Magnetization steps of spins 1/2 on a ring of 3 linked tetrahedra

All 12 sites have spin s = 1/2. H = Σ J Sᵢ·Sⱼ over 21 bonds:
J = 2 on 1–12, 4–5, 8–9
J = 1 on 1–2, 1–3, 1–4, 2–3, 2–4, 3–4, 5–6, 5–7, 5–8, 6–7, 6–8, 7–8, 9–10, 9–11, 9–12, 10–11, 10–12, 11–12
Bound the lowest energy E(S) of each total spin. With M the total Sᶻ, which M are provably the ground state's in H − hM?

Bounds on E(S) are rounded outwards (lower ones down, upper ones up). Gaps, steps and percentages come from the printed numbers.

The polarized state has E(6) = 18×0.25 + 3×0.5 = 6. A magnon Σ uᵢS⁻ᵢ lowers this by ε if εuᵢ = Σⱼ J sⱼ(uᵢ − uⱼ). Here Σⱼ J sⱼ is 2.5 on {1,4,5,8,9,12} and 1.5 on {2,3,6,7,10,11}, which leads to ε(ε − 2)⁶(ε − 4)(ε² − 4ε + 3/2)² = 0. The largest ε is 4. Magnons are bosons whose hard cores and SᶻSᶻ repulsion (J > 0) only raise the energy, so E(6 − k) ≥ 6 − 4k, and ε is the saturation field. A mode with this ε has u = 1 on {1,5,9} and −1 on {4,8,12}, and 0 elsewhere.

For S = 3, split H − M into solvable pieces, whose minima add up to a lower bound. S(A) sums the spins on the sites A, and a ⊗ b → c gives the sizes of two spins and of their sum. M′ is a piece's own M:
  2 S₁·S₁₂ is least at 1/2 ⊗ 1/2 → 0: 2×(−0.75) = −1.5; likewise S₄·S₅ and S₈·S₉
  0.5 S(1,2,3,4)² − M′ is least at spin 0: 0.5×0 − 1×0 = 0; likewise S(5,6,7,8)² and S(9,10,11,12)²
The pieces' fields total 1 on every site. Subtract the squares' s(s+1) terms, 4.5. The sum is −3×1.5 − 4.5 = −9, so at M = S, E(S) ≥ −9 + S.

A moment bound minimizes ⟨H⟩ requiring only ⟨O†O⟩ ≥ 0 for spin polynomials O of a given degree (at degree 3, scalars and vectors on connected sites), and that S² acts as S(S+1) in the moments used. From degree 2 it also uses two facts about a sector's lowest state: ⟨[H, Sᵢ·Sⱼ×Sₖ]⟩ = 0, and ⟨[O, [H, O]]⟩ ≥ 0 for O = Σ c Sᵢ·Sⱼ. At S = 3 the sizes are 9 (<0.1 s), 115 (<0.1 s) and 284 (0.2 s) moments. Certified bounds on E(S), with the pieces retuned for each S:
S | multiplets | magnons ≥ | pieces ≥ | degree 1 ≥ | degree 2 ≥ | degree 3 ≥ | trial ≤
5 | 11 | 2.000 | 2.000 | −3.974 | 1.999 | 1.999 | 2.000
4 | 54 | −2.000 | −2.000 | −5.667 | −1.629 | −1.575 | −1.571
3 | 154 | −6.000 | −6.000 | −7.001 | −4.409 | −4.388 | −4.383
2 | 275 | −10.000 | −7.000 | −8.001 | −5.555 | −5.526 | −5.490
1 | 297 | −14.000 | −8.000 | −8.667 | −6.385 | −6.353 | −6.344
0 | 132 | −18.000 | −9.000 | −9.001 | −6.943 | −6.943 | −6.942

Relative to the spectrum's width, about 6 + 6.942 = 12.942, the worst gaps to the trial energies are 85% for magnons (at S = 0), 16% for pieces (at S = 0), 46% for degree 1 (at S = 5), 0.50% for degree 2 (at S = 2) and 0.28% for degree 3 (at S = 2).

M = S is lowest wherever its trial energy − hS is below the lower bound − hS′ of every other spin S′. That proves these steps below saturation:
  M = 0 between h = 0 and −6.353 + 6.942 = 0.589
  M = 1 between h = −6.344 + 6.943 = 0.599 and −5.526 + 6.344 = 0.818
  M = 2 between h = −5.49 + 6.353 = 0.863 and −4.388 + 5.49 = 1.102
  M = 3 between h = −4.383 + 5.526 = 1.143 and −1.575 + 4.383 = 2.808
  M = 4 between h = −1.571 + 4.388 = 2.817 and 2 + 1.571 = 3.571
  M = 5 between h = 2 + 1.575 = 3.575 and 6 − 2 = 4
The widest of these, at 1/2 of the full M, spans 42% of the saturation field.